Frustrating spins 1/2 on an 11-site fragment of the face-centred cubic lattice

All 11 sites have spin s = 1/2. H = Σ J Sᵢ·Sⱼ over 23 bonds:
J = 2 on 3–6, 5–6, 6–8, 6–9, 7–8, 7–9
J = 1 on 1–6, 2–6, 3–7, 4–6, 5–7, 8–10, 9–11
J = x on 1–2, 1–3, 1–4, 1–5, 2–4, 3–5, 3–8, 5–9, 8–9, 10–11
As x rises from 0, bound the first point x* at which the ground state's total spin changes.

Bounds are rounded outwards (lower ones down, upper ones up), and the intercepts and slopes of the states' lines are rounded up. Percentages come from the printed bounds.

Write H = A + xB. For x ≤ 0, Lieb–Mattis applies to the sublattices {1…5,8,9} and {6,7,10,11}, of spins 7×1/2 = 7/2 and 4×1/2 = 2, so S = 3/2. Let E be the lowest energy with S = 3/2, and F that of the other 5 sectors. Certified diagonalization (<0.1 s) gives, at x = 0:
S | multiplets | energy ≥ | slope ⟨B⟩ ≤
1/2 | 132 | −6.295 | 0.256
3/2 | 165 | −6.642 | 2.337
5/2 | 110 | −6.251 | 2.372
7/2 | 44 | −5.555 | 2.437
9/2 | 10 | −1.899 | 2.482
The one sector left out has energy ≥ 4.749.

Split B into solvable pieces, with S(…) summing spins:
  0.5 S(1,2,4)² ≥ 0.5×(1/2)×(3/2) = 0.375
  0.5 S(1,3,5)² ≥ 0.5×(1/2)×(3/2) = 0.375
  0.5 S₈·S(3,9) ≥ −0.5×(1/2)×(1 + 1) = −0.5; likewise S₉·S(5,8)
  0.5 S₃·S₈ ≥ −0.5×(1/2)×(1/2 + 1) = −0.375; likewise S₅·S₉
  S₁₀·S₁₁ ≥ −(1/2)×(1/2 + 1) = −0.75
Pairs in several pieces get their full J: 2×0.5 = 1 on 3–8, 8–9 (and pairs equivalent by symmetry). Subtract the squares' s(s+1) terms, 3×0.75 = 2.25. So B ≥ 0.375 + 0.375 − 2×0.5 − 2×0.375 − 0.75 − 2.25 = −4. By Weyl, F ≥ −6.295 − 4x while E's state at x = 0 gives E ≤ −6.641 + 2.337x, so x* ≥ 0.346/6.337 ≥ 0.0545.

E and F are concave, so they lie above their chords and below their states' lines ⟨A⟩ + x⟨B⟩. The spin holds while one of E's lines is under F's chords, and has changed once one of F's lines is under E's chords. A coarse scan first finds the spin changed at x = 0.5, so start there.
x = 0.5: E ≥ −6.054 with line −5.544 − 1.016x, and F ≥ −6.311 (S = 1/2) with line −6.196 − 0.228x.
  −6.641 + 2.337x minus F's chord is −0.346 at 0 and 0.8385 at 0.5, so x* ≥ 0.5×0.346/1.1845 ≥ 0.14.
  −6.196 − 0.228x minus E's chord is 0.446 at 0 and −0.256 at 0.5, so x* ≤ 0.5×0.446/0.702 ≤ 0.32.
x = 0.2: E ≥ −6.182 with line −6.627 + 2.227x, and F ≥ −6.275 (S = 1/2) with line −6.272 − 0.011x.
  −6.627 + 2.227x minus F's chord is −0.332 at 0 and 0.0934 at 0.2, so x* ≥ 0.2×0.332/0.4254 ≥ 0.1560.
  −6.272 − 0.011x minus E's chord is 0.37 at 0 and −0.0922 at 0.2, so x* ≤ 0.2×0.37/0.4622 ≤ 0.1602.
x = 0.158: E ≥ −6.2765 with line −6.6352 + 2.2707x, and F ≥ −6.2751 (S = 1/2) with line −6.279 + 0.0252x.
  [0, 0.158] is safe: at worst, at 0.158, −6.2764 < −6.2751.
  −6.6352 + 2.2707x minus F's chord is −0.0013294 at 0.158 and 0.09394 at 0.2, so x* ≥ 0.158 + 0.042×0.0013294/0.0952694 ≥ 0.1585.
  −6.279 + 0.0252x minus E's chord is 0.0014816 at 0.158 and −0.09196 at 0.2, so x* ≤ 0.158 + 0.042×0.0014816/0.0934416 ≤ 0.1587.

So 0.1585 ≤ x* ≤ 0.1587. The width is 0.13% of the lower end, and Weyl's bound reached 34% of that end. To first order in x, S = 1/2 would cross at (−6.295 + 6.642)/(2.337 − 0.256) ≈ 0.167. Classical spins start to cant near 0.211. Further diagonalization finds a ground state with S = 1/2 at x = 0.159, 0.5, 1, 1.5, 2, 3, 5 and 10.